Entropy of ternary arrays with restricted plaquette sums

Each site of the infinite square lattice holds 0, 1 or 2, and every 2×2 block must sum to 0 or 2. All such arrays have weight 1. Bound κ = lim Z^(1/N), where Z sums these weights on a rectangle of N sites with free boundaries. The entropy per site is ln κ.

Bounds are rounded outwards (lower ones down, upper ones up). Gaps and percentages come from the printed numbers.

Let λₙ and μₙ be the growth factors of Z per row on an open strip and on a cylinder, with rows of n sites. Building Z column by column instead uses a matrix S that is symmetric, because the weights are mirror symmetric. Rayleigh's principle for S, with half of a strip as trial vector, gives κ^(n−m) ≥ λₙ/λₘ for odd m < n, and tr Sⁿ gives κⁿ ≤ μₙ for even n (Calkin–Wilf).

Each growth factor is the top eigenvalue of a transfer matrix T. Rows equivalent under spatial symmetry form one class, as do those joined by a slash, which continue alike. Entry (i, j) sums the weights of all rows of class j that can follow one of class i. Rows that are forbidden, or that nothing can follow, are left out.

Strip of 1, on 0, 1, 2: T = [1 1 1; 1 1 1; 1 1 1], so λ₁ = 3.
Strip of 2, on 00, 01, 02/11: T = [1 0 3; 0 2 0; 1 0 0] has the characteristic factor x² − x − 3, so λ₂ = (1 + √13)/2 ≈ 2.3028. Closing it changes nothing, so μ₂ = λ₂.
Strip of 3, on 000, 001, 002, 010/101, 011/102, 020/111/202: T = [1 0 2 0 0 3; 0 1 0 0 2 0; 1 0 1 0 0 0; 0 0 0 2 0 0; 0 1 0 0 0 0; 1 0 0 0 0 0], so λ₃ = 3.
Cylinder of 3, on 000, 001, 002/111, 011: T = [1 0 4 0; 0 1 0 1; 1 0 0 0; 0 1 0 0] has the characteristic factor x² − x − 4, so μ₃ = (1 + √17)/2 ≈ 2.5616.
Strip of 4, on 0000, 0001, 0002, 0010, 0011, 0020, 0101, 0102/1011, 0110, 0111/0201/1002, 0202/1111/2002, 1001: T = [1 0 2 0 0 2 0 0 0 0 4 0; 0 1 0 0 0 0 0 0 0 3 0 0; 1 0 1 0 0 1 0 0 0 0 0 0; 0 0 0 1 0 0 0 2 0 0 0 0; 0 0 0 0 1 0 0 0 0 0 0 0; 1 0 1 0 0 0 0 0 0 0 0 0; 0 0 0 0 0 0 2 0 0 0 0 0; 0 0 0 1 0 0 0 0 0 0 0 0; 0 0 0 0 0 0 0 0 0 0 0 1; 0 1 0 0 0 0 0 0 0 0 0 0; 1 0 0 0 0 0 0 0 0 0 0 0; 0 0 0 0 0 0 0 0 1 0 0 1] has the characteristic factor x⁴ − 2x³ − 8x² + 3x + 4, so λ₄ ≈ 3.8178.
Cylinder of 4, on 0000, 0001, 0002, 0011, 0101, 0102/0111, 0202/1111: T = [1 0 4 0 0 0 3; 0 1 0 0 0 2 0; 1 0 1 0 0 0 0; 0 0 0 1 0 0 0; 0 0 0 0 2 0 0; 0 1 0 0 0 0 0; 1 0 0 0 0 0 0] has the characteristic factor x³ − 2x² − 6x + 3, so μ₄ ≈ 3.4774.

Each eigenvalue lies between a Rayleigh quotient and the largest ratio (Tv)ᵢ/vᵢ of a positive vector (Collatz–Wielandt), and what follows uses those enclosures unrounded, or the exact values. The table takes the best m, and gives the least gap so far in ln κ over the entropy, Δ ≈ 0.295 per site.
n | m | κ ≥ | κ ≤ | gap/Δ | time
2 | 1 | 0.7675 | 1.5175 | 231% | <0.01 s
3 | 1 | 1.0000 | – | 141% | <0.01 s
4 | 3 | 1.2725 | 1.3656 | 24% | <0.01 s
5 | 3 | 1.3034 | – | 16% | <0.01 s
6 | 5 | 1.3232 | 1.3463 | 5.9% | <0.01 s
7 | 5 | 1.3325 | – | 3.5% | <0.01 s
8 | 7 | 1.3377 | 1.3433 | 1.4% | 0.04 s
9 | 7 | 1.3402 | – | 0.78% | 0.04 s
10 | 9 | 1.3414 | 1.3428 | 0.35% | 0.7 s
11 | 9 | 1.34206 | – | 0.19% | 0.8 s
12 | 11 | 1.342331 | 1.342667 | 0.085% | 10 s

Parity matters here: λ₉/λ₈ = 1.342719 exceeds κ. In ln κ, the row n = 4 lies 18% of Δ below the best lower bound and 5.7% above the best upper one, whereas the naive λ₄^(1/4) = 1.398 lies 14% above the upper. The trial vector may also weight the states 0, 1, 2 along each side of the strip: (3, 0, 1) lifts √(λ₃/λ₁) from 1.0000 to 1.3318, and (2, 0, 1) lifts √(λ₅/λ₃) from 1.303420 to 1.342588.

Altogether 1.342588 ≤ κ ≤ 1.342667, so 0.294599 ≤ ln κ ≤ 0.294658. Averaging each interaction independently, like Pauling, gives κ ≈ 3 × 11/81 = 0.40741, whose logarithm lies 404% of Δ below the lower bound.